A particle in a convex hexagon

The vertices are A(0, 0), B(5, 0), C(8, 1), D(8, 3), E(6, 6) and F(4, 6). Bound the lowest eigenvalue λ of the continuum −∇² with hard walls.

Bounds are rounded outwards (lower ones down, upper ones up), and mean energies are rounded up. Gaps and errors come from the printed bounds.

Each side has a linear function d that vanishes on it, and a point's distance from it is d/|∇d|.

side | function | length | value at (5, 3) | length/distance
AB | d₁ = y | 5 | 3 | 5/3
BC | d₂ = 3y + 5 − x | √10 | 9 | 10/9
CD | d₃ = 8 − x | 2 | 3 | 2/3
DE | d₄ = 30 − 3x − 2y | √13 | 9 | 13/9
EF | d₅ = 6 − y | 2 | 3 | 2/3
FA | d₆ = 3x − 2y | 2√13 | 9 | 26/9

The area is S = 31.5, the perimeter P = 22.979, and the last column adds up to Q = 8.4444. As 12d₂ + 7d₄ + 11d₆ = 270, the inradius is R ≤ 270/(12√10 + 7√13 + 11√13) ≤ 2.626. With j = 2.4048255… the first zero of J₀, the classical inequalities for convex regions give:

name | inequality | bound
Hersch | λ ≥ (π/2R)² | 0.3578
Makai | λ ≥ (πP/4S)² | 0.3282
Faber–Krahn | λ ≥ πj²/S | 0.5767
Pólya–Szegő | λ ≤ j²Q/2S | 0.7752
Pólya | λ ≤ (πP/2S)² | 1.314

Next, |∇ψ|² = (1/10)(∂xψ + 3∂yψ)² + (1/10)(3∂xψ − ∂yψ)². The longest chords in these directions are 2×(1, 3) (between F and (2, 0)) and 2×(3, −1) (between C and (2, 3)). On a chord t×v, the squared derivative along v costs at least π²/t², so λ ≥ π²(1/40 + 1/40) ≥ 0.4934.

Barta's bound is the infimum of −∇²φ/φ for a positive φ. With φ = d₁^0.7 d₂^0.3 d₃^0.2 d₄^0.8 d₅^0.2 d₆^0.9 that ratio is

0.21/d₁² + 2.1/d₂² + 0.16/d₃² + 2.08/d₄² + 0.16/d₅² + 1.17/d₆² − 1.26/(d₁d₂) + 2.24/(d₁d₄) + 0.28/(d₁d₅) + 2.52/(d₁d₆) − 0.12/(d₂d₃) + 1.44/(d₂d₄) + 0.36/(d₂d₅) + 4.86/(d₂d₆) − 0.96/(d₃d₄) + 1.08/(d₃d₆) − 0.64/(d₄d₅) + 7.2/(d₄d₆) − 0.72/(d₅d₆).

Exact Bernstein coefficients on 14 triangles show it to be at least 0.412. At (5.1, 2.8), where d = (2.8, 8.3, 2.9, 9.1, 3.2, 9.7), it is 0.4136. This bound is below Faber–Krahn's.

Crouzeix–Raviart elements prove λ₂ ≥ 1.44, so Temple's bound is mean − variance/(1.44 − mean). The trial states are d₁d₂d₃d₄d₅d₆ times a polynomial. The mean energy and variance below belong to the polynomial that is best for Temple, and Rayleigh's upper bound has its own.

degree | terms | mean | variance | Temple | Rayleigh | gap/Rayleigh | time
0 | 1 | 0.9379 | 0.841 | no bound | 0.9379 | – | 6 ms
1 | 3 | 0.7291 | 0.22525 | 0.4122 | 0.7108 | 42% | 7 ms
2 | 6 | 0.72832 | 0.20605 | 0.4387 | 0.6811 | 36% | 10 ms
4 | 15 | 0.7420 | 0.1785 | 0.4862 | 0.6663 | 27% | 20 ms
6 | 28 | 0.7333 | 0.1441 | 0.5293 | 0.6619 | 20% | 30 ms
8 | 45 | 0.7237 | 0.12375 | 0.5509 | 0.6605 | 17% | 50 ms

Lehmann–Goerisch with 806 quintic finite-element functions gives 0.6592515 ≤ λ ≤ 0.6592519. Measured from the latter, Temple's error at degree 8 is about 87 times Rayleigh's. At B, with 161.6°, ψ grows as r^1.11, but these polynomials as r².